Ground-state bootstrap of a soft mode with three components

On the whole of ℝ³, with ħ = 1, H = ½(p_x² + p_y² + p_z²) + V and
  V = 0.5(x² + y² + z²) + (x² + y² + z²)² − 3(x²y² + x²z² + y²z²) + 0.25(x² + y² + z²)³ + x² − 2xyz.
Bound the ground energy E₀ on both sides.

Bounds, including derived ones, are rounded outwards (lower ones down, upper ones up). Widths, growth factors and percentages come from the printed numbers, and keep two significant digits.

Expanded, V = 0.25x⁶ + 0.75x⁴y² + 0.75x⁴z² + 0.75x²y⁴ + 1.5x²y²z² + 0.75x²z⁴ + 0.25y⁶ + 0.75y⁴z² + 0.75y²z⁴ + 0.25z⁶ + x⁴ − x²y² − x²z² + y⁴ − y²z² + z⁴ − 2xyz + 1.5x² + 0.5y² + 0.5z². The ground state is invariant under (y, z) → (−y, −z), (x, z) → (−x, −z) and (y, z) → (z, y). The partial derivatives of V are
  V_x = 1.5x⁵ + 3x³y² + 3x³z² + 1.5xy⁴ + 3xy²z² + 1.5xz⁴ + 4x³ − 2xy² − 2xz² − 2yz + 3x
  V_y = 1.5x⁴y + 3x²y³ + 3x²yz² + 1.5y⁵ + 3y³z² + 1.5yz⁴ − 2x²y + 4y³ − 2yz² − 2xz + y
  V_z = 1.5x⁴z + 3x²y²z + 3x²z³ + 1.5y⁴z + 3y²z³ + 1.5z⁵ − 2x²z − 2y²z + 4z³ − 2xy + z
Stationarity, ⟨[H, O]⟩ = 0, gives
  O = xp_x: ⟨p_x²⟩ = 1.5⟨x⁶⟩ + 3⟨x⁴y²⟩ + 3⟨x⁴z²⟩ + 1.5⟨x²y⁴⟩ + 3⟨x²y²z²⟩ + 1.5⟨x²z⁴⟩ + 4⟨x⁴⟩ − 2⟨x²y²⟩ − 2⟨x²z²⟩ − 2⟨xyz⟩ + 3⟨x²⟩
  O = yp_y: ⟨p_y²⟩ = 1.5⟨x⁴y²⟩ + 3⟨x²y⁴⟩ + 3⟨x²y²z²⟩ + 1.5⟨y⁶⟩ + 3⟨y⁴z²⟩ + 1.5⟨y²z⁴⟩ − 2⟨x²y²⟩ + 4⟨y⁴⟩ − 2⟨y²z²⟩ − 2⟨xyz⟩ + ⟨y²⟩
So E₀ = ⟨ε⟩, with ε = x⁶ + 3x⁴y² + 3x⁴z² + 3x²y⁴ + 6x²y²z² + 3x²z⁴ + y⁶ + 3y⁴z² + 3y²z⁴ + z⁶ + 3x⁴ − 3x²y² − 3x²z² + 3y⁴ − 3y²z² + 3z⁴ − 5xyz + 3x² + y² + z².

Every state has ⟨O†O⟩ ≥ 0, and the ground state also has ⟨O†[H, O]⟩ ≥ 0, as O cannot lower its energy. For O = ∂_x + W, with a polynomial W, these are ⟨P⟩ ≥ 0 and ⟨N⟩ ≥ 0, where
  P = xV_x + W² − W_x, N = ½V_xx − 2WV_x + 0.5|∇W|², and likewise in the other variables.

From below:
  O = ∂_x + 2.11x − 0.322yz + 0.603x³ − 0.067xy² − 0.067xz²: P₁ = 1.863609x⁶ + 2.919198x⁴y² + 2.919198x⁴z² + 1.504489x²y⁴ + 3.008978x²y²z² + 1.504489x²z⁴ − 0.388332x³yz + 0.043148xy³z + 0.043148xyz³ + 6.54466x⁴ − 2.28274x²y² − 2.28274x²z² + 0.103684y²z² − 3.35884xyz + 5.6431x² + 0.067y² + 0.067z² − 2.11
  O = ∂_y + 1.63y − 0.345xz + 0.097x²y + 0.677y³ − 0.027yz²: P₂ = 1.509409x⁴y² + 3.131338x²y⁴ + 2.994762x²y²z² + 1.958329y⁶ + 2.963442y⁴z² + 1.500729y²z⁴ − 0.06693x³yz − 0.46713xy³z + 0.01863xyz³ − 1.68378x²y² + 0.119025x²z² + 6.20702y⁴ − 2.08802y²z² − 3.1247xyz − 0.097x² + 1.6259y² + 0.027z² − 1.63
  O = ∂_z + 1.63z − 0.345xy + 0.097x²z − 0.027y²z + 0.677z³: P₃ = 1.509409x⁴z² + 2.994762x²y²z² + 3.131338x²z⁴ + 1.500729y⁴z² + 2.963442y²z⁴ + 1.958329z⁶ − 0.06693x³yz + 0.01863xy³z − 0.46713xyz³ + 0.119025x²y² − 1.68378x²z² − 2.08802y²z² + 6.20702z⁴ − 3.1247xyz − 0.097x² + 0.027y² + 1.6259z² − 1.63
  ε − 0.5P₁ − 0.5P₂ − 0.5P₃ = 0.0681955x⁶ + 0.7856965x⁴y² + 0.7856965x⁴z² + 0.6820865x²y⁴ + 1.500749x²y²z² + 0.6820865x²z⁴ + 0.0208355y⁶ + 0.7679145y⁴z² + 0.7679145y²z⁴ + 0.0208355z⁶ + 0.261096x³yz + 0.202676xy³z + 0.202676xyz³ − 0.27233x⁴ − 1.0762525x²y² − 1.0762525x²z² − 0.10351y⁴ − 0.963822y²z² − 0.10351z⁴ − 0.19588xyz + 0.27545x² + 0.14005y² + 0.14005z² + 2.685
This equals 2.685 + Σ vᵀGv, where the positive pivots of G's Gaussian elimination show that it is a sum of squares:
  v = (xz², xy², x³, x), G = [0.5520865, 0.4503745, 0.18284825, −0.37112625; 0.4503745, 0.5520865, 0.18284825, −0.37112625; 0.18284825, 0.18284825, 0.0681955, −0.136165; −0.37112625, −0.37112625, −0.136165, 0.27545], pivots ≈ 0.55, 0.18, 0.0015, 2.5×10⁻⁴
  v = (yz², y³, x²y, xz, y), G = [0.5879145, 0.08895725, 0.15, 0.083338, −0.241911; 0.08895725, 0.0208355, 0.065, 0.018338, −0.051755; 0.15, 0.065, 0.42, 0.065548, −0.18; 0.083338, 0.018338, 0.065548, 0.026, −0.04894; −0.241911, −0.051755, −0.18, −0.04894, 0.14005], pivots ≈ 0.59, 0.0074, 0.14, 0.0088, 0.0023
  v = (z³, y²z, x²z, xy, z), G = [0.0208355, 0.09, 0.065, 0.018, −0.051755; 0.09, 0.59, 0.15, 0.083, −0.24; 0.065, 0.15, 0.42, 0.065, −0.18; 0.018, 0.083, 0.065, 0.026, −0.049; −0.051755, −0.24, −0.18, −0.049, 0.14005], pivots ≈ 0.021, 0.20, 0.13, 0.0092, 0.0035
Hence E₀ ≥ 2.685.

From above:
  O = ∂_x + 4x + 0.8yz − 0.4xy² − 0.4xz²: N₄ = 1.2x⁶y² + 1.2x⁶z² + 2.4x⁴y⁴ + 4.8x⁴y²z² + 2.4x⁴z⁴ + 1.2x²y⁶ + 3.6x²y⁴z² + 3.6x²y²z⁴ + 1.2x²z⁶ − 2.4x⁵yz − 4.8x³y³z − 4.8x³yz³ − 2.4xy⁵z − 4.8xy³z³ − 2.4xyz⁵ − 12x⁶ − 20.8x⁴y² − 20.8x⁴z² − 13.6x²y⁴ − 27.2x²y²z² − 13.6x²z⁴ − 6.4x³yz + 1.6xy³z + 1.6xyz³ − 28.25x⁴ + 23.22x²y² + 23.22x²z² + 0.83y⁴ + 4.86y²z² + 0.83z⁴ + 9.92xyz − 18x² − 2.28y² − 2.28z² + 9.5
  O = ∂_y + 3.5y − 0.4xz + 0.4x²y: N₅ = −1.2x⁶y² − 2.4x⁴y⁴ − 2.4x⁴y²z² − 1.2x²y⁶ − 2.4x²y⁴z² − 1.2x²y²z⁴ + 1.2x⁵yz + 2.4x³y³z + 2.4x³yz³ + 1.2xy⁵z + 2.4xy³z³ + 1.2xyz⁵ − 8.9x⁴y² − 24.2x²y⁴ − 19.4x²y²z² − 10.5y⁶ − 21y⁴z² − 10.5y²z⁴ + 3.2xy³z − 1.6xyz³ + 0.83x⁴ + 18.02x²y² − 0.1x²z² − 24.25y⁴ + 18.5y²z² + 0.75z⁴ + 14.48xyz + 0.48x² − y² − 0.92z² + 6.625
  O = ∂_z + 3.5z − 0.4xy + 0.4x²z: N₆ = −1.2x⁶z² − 2.4x⁴y²z² − 2.4x⁴z⁴ − 1.2x²y⁴z² − 2.4x²y²z⁴ − 1.2x²z⁶ + 1.2x⁵yz + 2.4x³y³z + 2.4x³yz³ + 1.2xy⁵z + 2.4xy³z³ + 1.2xyz⁵ − 8.9x⁴z² − 19.4x²y²z² − 24.2x²z⁴ − 10.5y⁴z² − 21y²z⁴ − 10.5z⁶ − 1.6xy³z + 3.2xyz³ + 0.83x⁴ − 0.1x²y² + 18.02x²z² + 0.75y⁴ + 18.5y²z² − 24.25z⁴ + 14.48xyz + 0.48x² − 0.92y² − z² + 6.625
  −ε − 0.13N₄ − 0.13N₅ − 0.13N₆ = 0.56x⁶ + 0.861x⁴y² + 0.861x⁴z² + 1.914x²y⁴ + 2.58x²y²z² + 1.914x²z⁴ + 0.365y⁶ + 1.095y⁴z² + 1.095y²z⁴ + 0.365z⁶ + 0.832x³yz − 0.416xy³z − 0.416xyz³ + 0.4567x⁴ − 2.3482x²y² − 2.3482x²z² − 0.0529y⁴ − 2.4418y²z² − 0.0529z⁴ − 0.0544xyz − 0.7848x² − 0.454y² − 0.454z² − 2.9575
This equals −4.2 + Σ vᵀGv:
  v = (xyz, z², y², x², 1), G = [0.4884, −0.208, −0.208, 0.416, −0.0272; −0.208, 0.4099, 0.1261, 0.1069, −0.3025; −0.208, 0.1261, 1.4255, 0.6145, −1.092; 0.416, 0.1069, 0.6145, 1.2093, −0.9684; −0.0272, −0.3025, −1.092, −0.9684, 1.2425], pivots ≈ 0.49, 0.32, 1.3, 0.17, 0.059
  v = (xz², xy², x³, x), G = [1.914, 0.0288, 0.4305, −1.281; 0.0288, 0.8398, −0.1445, −0.4526; 0.4305, −0.1445, 0.56, −0.3763; −1.281, −0.4526, −0.3763, 1.152], pivots ≈ 1.9, 0.84, 0.44, 0.0077
  v = (yz², y³, x²y, y), G = [1.095, 0.5475, 1.017, −1.347; 0.5475, 0.365, 0.5371, −0.7392; 1.017, 0.5371, 1.15, −1.336; −1.347, −0.7392, −1.336, 1.73], pivots ≈ 1.1, 0.091, 0.20, 0.0046
  v = (z³, z), G = [0.365, −0.2314; −0.2314, 0.151], pivots ≈ 0.37, 0.0043
Hence E₀ ≤ 4.2.

Give weight 1 to x, y and z and weight 3 to each momentum. Both conditions, for all O up to a total weight, and stationarity, for products of two such O, form a semidefinite program in the moments. Its least and greatest ⟨H⟩ bound E₀, and its duals are checked exactly. The width between the bounds is relative to the zero-point energy, E₀ − min V ≈ 2.76.

constraints | free moments | lower | upper | width | seconds
⟨V⟩ with position moments only | 15 | −0.0001 | none | — | 0.03
weight 3, without ⟨O†[H, O]⟩ ≥ 0 | 15 | 2.689 | none | — | 0.06
weight 3 (23 operators) | 20 | 2.689 | 3.66 | 0.35 | 0.1
weight 4 (47 operators) | 45 | 2.738 | 2.782 | 0.016 | 0.3
weight 5 (86 operators) | 83 | 2.75634 | 2.7581 | 6.4×10⁻⁴ | 1
weight 6 (150 operators) | 135 | 2.756911 | 2.756967 | 2.0×10⁻⁵ | 5
weight 7 (249 operators) | 218 | 2.75692667 | 2.75692688 | 7.6×10⁻⁸ | 37

Trial states give E₀ ≤ 2.7646 (Hartree product) and E₀ ≤ 2.75692676 (24 oscillator states a variable). The bootstrap's upper bound passes the first at weight 5.

With constraints left out at weight 5, each bound's distance from the opposite end of the best interval, [2.75692667, 2.75692676], grows by the factor in brackets:

restriction | lower | upper
momenta appear in no product | 2.7522 (×8.1) | 3.22 (×390)
no O above weight 3 mixes variables | 2.717 (×68) | 3.05 (×250)
⟨O†O⟩ only without momenta | 2.12 (×1100) | 2.96 (×170)
⟨O†[H, O]⟩ ≥ 0 only to weight 4, stationarity kept | 2.75625 (×1.2) | 2.7647 (×6.6)
no O of weight 5 acts on x | 2.7490 (×14) | 2.771 (×12)

The same constraints bound other means. The further columns are uncertified.

mean of | certified at weight 5 | a loose optimum at weight 3, without ⟨O†[H, O]⟩ ≥ 0 | Hartree product state
x² | [0.20059, 0.20106] | 0.21 | 0.20
y² | [0.23155, 0.23246] | 0.25 | 0.23
x²y² | [0.04556, 0.04592] | 0.056 | 0.046
y²z² | [0.05232, 0.05288] | 0.067 | 0.053
x⁴ | [0.11122, 0.11194] | 0.11 | 0.11
p_x² | [1.2645, 1.2657] | 1.23 | 1.27

The covariance of x² and y² is in [−0.00118, −0.00052], so they are anticorrelated. The variance of y is at least 0.231, so the dipole sum rule makes its polarizability at least 4 × 0.231² ≥ 0.213. A Gaussian with variances 0.19, 0.22 and 0.22 gives E₀ ≤ 2.8104, above the best upper bound by 1.9% of the zero-point energy.